A Delsarte–Yudin test of 4 mutually unbiased bases in dimension 17 as a ground state of (1 − r²)⁴ on ℂP¹⁶

N = 68 pure states of a system with 17 levels act as classical particles. Unit vectors x and y have the distance r = √(1 − |⟨x,y⟩|²). The energy E sums (1 − r²)⁴ over all 2278 pairs, and E₀ is its minimum. The candidate is 4 of the 18 mutually unbiased bases that are known to exist here.

Bounds are rounded outwards (lower ones down, upper ones up). Unlike other decimals, differences from a bound (also as percentages) use its printed value.

A vector is orthogonal to the 16 others of its basis, and has squared overlap 1/17 with the 51 in other bases.

With t = |⟨x,y⟩|², a pair has f(t) = t⁴. The zonal polynomials of ℂP¹⁶ are P₁ = (17t − 1)/16, P₂ = (171t² − 36t + 1)/136, P₃ = (1330t³ − 570t² + 57t − 1)/816, … Decimals are calculated from unrounded values, and then rounded.
t | partners n | f | P₁ | P₂ | P₃
0 | 16 | 0 | −1/16 | 1/136 | −1/816
1/17 | 51 | 1/83521 | 0 | −19/4913 | 200/250563
So E/N = ½ Σ n f = 3/9826. The candidate's structure factors S_k = 1 + Σ n P_k are S₁ = 0, S₂ = 266/289, S₃ = 15050/14739, so it's a 1-design. Any configuration's S_k are sums of squares, and for h = Σ c_k P_k,
2E/N = 68c₀ − h(1) + Σ n (f − h) + Σ_(k≥1) c_k S_k.
A bound needs h ≤ f and c₁, c₂, … ≥ 0.

Interpolating f at its own 0, 1/17, 1/17 gives Newton coefficients 0, 1/4913, 3/289, and h = 11/250563 + (2656/1586899) P₁ + (8/969) P₂. It proves E₀/N ≥ −0.003495, and misses the candidate by (c₂S₂)/2 ≈ 0.00380.

With S₁ = 0 the 67 partners have the mean t = 3/67, so Jensen's inequality suggests a tangent there. At t = 3/67, f = 81/20151121 and f′ = 108/300763, so the tangent is h = 9.0639×10⁻⁶ + (1728/5112971) P₁. The slack f − h = (1/4489)(t − 3/67)²(27 + 402t + 4489t²) is nonnegative on [0, 1). Hence E₀/N ≥ (68c₀ − h(1))/2 ≈ (68 × 9.0639×10⁻⁶ − 6993/20151121)/2, and
0.000134 ≤ E₀/N ≤ 0.000306.

These bounds differ by 0.000172, which is 56% of the upper bound. Of the slack, 56.5% comes from t = 0 and 43.5% from t = 1/17. The candidate is not a ground state: numerical descent reaches a verified E/N ≤ 0.000140, which is below the candidate's E/N by 0.000165, or 96% of the gap. So 0.000134 ≤ E₀/N ≤ 0.000140.